Two-dimensional Be³⁺ at the focus of a parabola and in an electric field of 2.5, odd in x: a lower bound from the local energy, built term by term

An electron moves in the xz plane at distance r from a nucleus of charge 4 fixed at the origin. An electric field of 2.5 is parallel to z. A hard wall confines it to r − z ≤ 0.5. E is the lowest level that is odd in x. In atomic units
  H = −∇²/2 + V, with V = 5z/2 − 4/r.
A large variational calculation gives E ≈ 3.98839 (computed). The task is to prove a lower bound without a basis set.

The configurations are |z| ≤ r with r − z ≤ 0.5. The lowest state is unique and has no nodes beyond those that its symmetry forces, so it is χ times a function of r and z, where χ = x. As ∇²χ = 0, ∇²(χf) = χΔf, where Δf = ∇²f + 2∇χ·∇f/χ. Then
  |∇r|² = 1, |∇z|² = 1, ∇r·∇z = z/r, Δr = 3/r, Δz = 0.

The local energy of φ = χ exp(−S) is
  W = Hφ/φ = V + ΔS/2 − |∇S|²/2.
For any state ψ of this form, integration by parts gives ⟨ψ|H − W|ψ⟩ = ∫|∇ψ − ψ∇φ/φ|²/2 ≥ 0, so E ≥ inf W (Barta's inequality). Here S must be finite inside the region. It may have cusps, but no kink across a line, which would add a delta function to W. W is concave in the coefficients of S, so optimizing them is a convex problem with one constraint for each configuration, and only a few constraints are active. Adding a multiple of f to S changes W at the rate Δf/2 − ∇S·∇f. It can raise the best bound by at most its coefficient times the sum of these rates, weighted by the active constraints' Lagrange multipliers. Limits are for ε → 0⁺. Where W diverges, the constraint is that its leading coefficient is not negative, and the rates are those of that coefficient. The rates use the printed coefficients. Multipliers and optimized values are only computed. The multipliers add up to 1, apart from those where W diverges, and negligible ones are left out. “Proved” means that W ≥ the bound, with its denominators cleared, was verified rigorously for all configurations by Bernstein subdivision. Proved bounds are rounded down, and the gaps and their percentages come from the bounds and E as printed.

Start with S = αr + βz + γ ln(0.5 − r + z), for which
  W = (3α − 8)/(2r) + 5z/2 − 3γ/(2r(0.5 − r + z)) − γ/(0.5 − r + z)² + γz/(r(0.5 − r + z)²) − (α − γ/(0.5 − r + z))²/2 − (β + γ/(0.5 − r + z))²/2 − z(α − γ/(0.5 − r + z))(β + γ/(0.5 − r + z))/r.
With γ = −1, β = −0.7 and α = 1.7, E ≥ 3.13 is proved, which leaves a gap of 0.86 to the computed E.
At the optimum, the active constraints are:
  (1) r = 0.82, z = 0.64 (at 39° to +z): multiplier 1
  (2) r = 0.25, z = 2ε − 0.25 (at the wall, along −z): ε²W → −γ²/2 − γ/2, multiplier 4.1

Each new term comes from a scan of simple ones, with constants sized from the variational wave function. Every candidate in turn is added, with all the coefficients roughly optimized, and one is picked by how much of the gap it closes, with a penalty for a long Δf. The other candidates shown are sampled afterwards, favouring those that gain, but leaving out any that beat it or nearly tie. Pairs of the candidates shown are tried too, though some may be skipped. A pair is kept only if it looks clearly better than those tried that include the term picked and have no tiny coefficient. The search also tries dropping a term that it added earlier, or changing any constant in it. These tries are reported only when they are adopted.

Round 1. About 45 candidates are tried for a term δf, including these:
  f = 1/(0.5 + r − z), Δf = −3/(r(0.5 + r − z)²) + 4/(0.5 + r − z)³ − 4z/(r(0.5 + r − z)³).
  f = ln(0.5 + r − z), Δf = 3/(r(0.5 + r − z)) − 2/(0.5 + r − z)² + 2z/(r(0.5 + r − z)²).
  f = z²/(3 + r), Δf = 2/(3 + r) − 7z²/(r(3 + r)²) + 2z²/(3 + r)³.
  f = z³/(3 + r)³, Δf = 6z/(3 + r)³ − 27z³/(r(3 + r)⁴) + 12z³/(3 + r)⁵.
  f = ln(5 + r + z), Δf = 3/(r(5 + r + z)) − 2/(5 + r + z)² − 2z/(r(5 + r + z)²).
The rates are left out, because not all their weighted sums are reliable.
With all the coefficients optimized again:
  f | best δ | bound
  1/(0.5 + r − z) | 0.062 | 3.22
  ln(0.5 + r − z) | −0.22 | 3.23
  z²/(3 + r) | 1.5 | 3.40
  z³/(3 + r)³ | 12 | 3.39
  ln(5 + r + z) | −16 | 3.81
Keep ln(5 + r + z), so that S = αr + βz + γ ln(0.5 − r + z) + δ ln(5 + r + z).
With δ = −16, γ = −1, β = 1.8 and α = 4.05, E ≥ 3.803 is proved, which leaves a gap of 0.19.
At the optimum, the active constraints are:
  (1) r = 1.34, z = 1.16 (at 30° to +z): multiplier 0.57
  (2) r = 0.5, z = 0.32 (at 50° to +z): multiplier 0.43
  (3) r = 0.25, z = 2ε − 0.25 (at the wall, along −z): ε²W → −γ²/2 − γ/2, multiplier 4.4

Round 2. About 40 candidates are tried for a term ηf, including these:
  f = r², Δf = 8. It makes ε²W → −2η² at r = 1/ε, z = 1/ε, so η = 0.
  f = z²/(0.5 + r²), Δf = 2/(0.5 + r²) − 16z²/(0.5 + r²)² + 8r²z²/(0.5 + r²)³.
  f = ln(0.5 + r + z), Δf = 3/(r(0.5 + r + z)) − 2/(0.5 + r + z)² − 2z/(r(0.5 + r + z)²).
  f = (r − z)², Δf = 10 − 10z/r.
  f = (r − z)³, Δf = 21r + 21z²/r − 42z.
With all the coefficients optimized again:
  f | rates at (1), (2), (3) | weighted sum | best η | bound
  z²/(0.5 + r²) | −0.32, 1.5, 0 | 0.46 | 0.058 | 3.829
  ln(0.5 + r + z) | −0.82, 0.89, 0 | −0.085 | −0.063 | 3.812
  (r − z)² | 0.26, 0.70, 0 | 0.45 | 0.34 | 3.955
  (r − z)³ | 0.14, 0.38, 0 | 0.24 | 0.62 | 3.927
Keep (r − z)², so that S = αr + βz + γ ln(0.5 − r + z) + δ ln(5 + r + z) + η(r − z)².
With η = 0.34, δ = −16.3, γ = −1, β = 1.855 and α = 4.015, E ≥ 3.954 is proved, which leaves a gap of 0.034.
At the optimum, the active constraints are:
  (1) r = 1.3, z = 1.3 (along +z): multiplier 0.52
  (2) r = 0.56, z = 0.32 (at 55° to +z): multiplier 0.43
  (3) r = 0.44, z = 0.44 (along +z): multiplier 0.05
  (4) r = 0.25, z = 2ε − 0.25 (at the wall, along −z): ε²W → −γ²/2 − γ/2, multiplier 2.7
Constraint (1) lies on r = ℓ, z = ℓ for some ℓ, where
  W = (3α − 6γ − 8)/(2ℓ) + 5ℓ/2 + 3δ/(2ℓ(5 + 2ℓ)) − 2δ/(5 + 2ℓ)² − (α + β + 2δ/(5 + 2ℓ))²/2.

Round 3. About 40 candidates are tried for a term ζf, including these:
  f = (r − z)³.
  f = ln(0.3 + r), Δf = 3/(r(0.3 + r)) − 1/(0.3 + r)².
  f = ln(0.2 + r − z), Δf = 3/(r(0.2 + r − z)) − 2/(0.2 + r − z)² + 2z/(r(0.2 + r − z)²).
  f = 1/(0.5 + r − z).
  f = r²/(0.3 + r), Δf = 8/(0.3 + r) − 7r/(0.3 + r)² + 2r²/(0.3 + r)³.
  f = ln(0.5 + r + z).
  f = (r − z)⁴, Δf = 36(r − z)³/r.
With all the coefficients optimized again:
  f | rates at (1), (2), (3), (4) | weighted sum | best ζ | bound
  (r − z)³ | 0, 0.33, 0, 0 | 0.14 | 0.14 | 3.972
  ln(0.3 + r) | −0.46, −0.40, 3.3, 0 | −0.25 | no gain (meaning under about 1% of what is left to gain)
  ln(0.2 + r − z) | 5.8, −6.0, 17, 0 | 1.3 | 0.020 | 3.967
  1/(0.5 + r − z) | −4.6, 5.2, −14, 0 | −0.86 | −0.028 | 3.968
  r²/(0.3 + r) | −0.39, 0.35, 2.8, 0 | 0.088 | no gain
  ln(0.5 + r + z) | −0.86, 0.74, 0.95, 0 | −0.082 | −0.076 | 3.959
  (r − z)⁴ | 0, 0.20, 0, 0 | 0.086 | 0.20 | 3.970
Keep (r − z)³, so that S = αr + βz + γ ln(0.5 − r + z) + δ ln(5 + r + z) + η(r − z)² + ζ(r − z)³.
With ζ = 0.14, η = 0.295, δ = −16.4, γ = −1, β = 1.856 and α = 4.036, E ≥ 3.9714 is proved, which leaves a gap of 0.017.
At the optimum, the active constraints are:
  (1) r = 0.5, z = 0.4 (at 37° to +z): multiplier 0.44
  (2) r = 1.47, z = 1.15 (at 39° to +z): multiplier 0.41
  (3) r = 1.36, z = 1.26 (at 22° to +z): multiplier 0.15
  (4) r = 0.25, z = 2ε − 0.25 (at the wall, along −z): ε²W → −γ²/2 − γ/2, multiplier 1.7

Round 4. About 35 candidates are tried for a term κf, including these:
  f = z/(0.3 + r)², Δf = 6z/(0.3 + r)⁴ − 10z/(r(0.3 + r)³).
  f = ln(0.5 + r + z).
  f = z/(3 + r²), Δf = 8r²z/(3 + r²)³ − 12z/(3 + r²)².
  f = r² − z², Δf = 6.
With all the coefficients optimized again:
  f | rates at (1), (2), (3), (4) | weighted sum | best κ | bound
  z/(0.3 + r)² | −2.6, 0.88, 0.018, 0 | −0.78 | no gain
  ln(0.5 + r + z) | 0.80, −0.76, −0.82, 0 | −0.083 | −0.078 | 3.9765
  z/(3 + r²) | −0.044, 0.20, −0.24, 0 | 0.027 | 0.30 | 3.9752
  r² − z² | 1.6, −5.8, 1.3, 0 | −1.5 | no gain
Keep ln(0.5 + r + z), so that S = αr + βz + γ ln(0.5 − r + z) + δ ln(5 + r + z) + η(r − z)² + ζ(r − z)³ + κ ln(0.5 + r + z).
With κ = −0.078, ζ = 0.14, η = 0.295, δ = −15.6, γ = −1, β = 1.7662 and α = 3.946, E ≥ 3.9759 is proved, which leaves a gap of 0.012.

In all, S = 3.946r + 1.7662z − ln(0.5 − r + z) − 15.6 ln(5 + r + z) + 0.295(r − z)² + 0.14(r − z)³ − 0.078 ln(0.5 + r + z)
gives E ≥ 3.9759. The gap is 1.5% of the first one. Optimized, all the terms give 3.9765, and leaving out one that was added earlier would give:
  without ln(5 + r + z): 3.54
  without (r − z)²: 3.931
  without (r − z)³: 3.959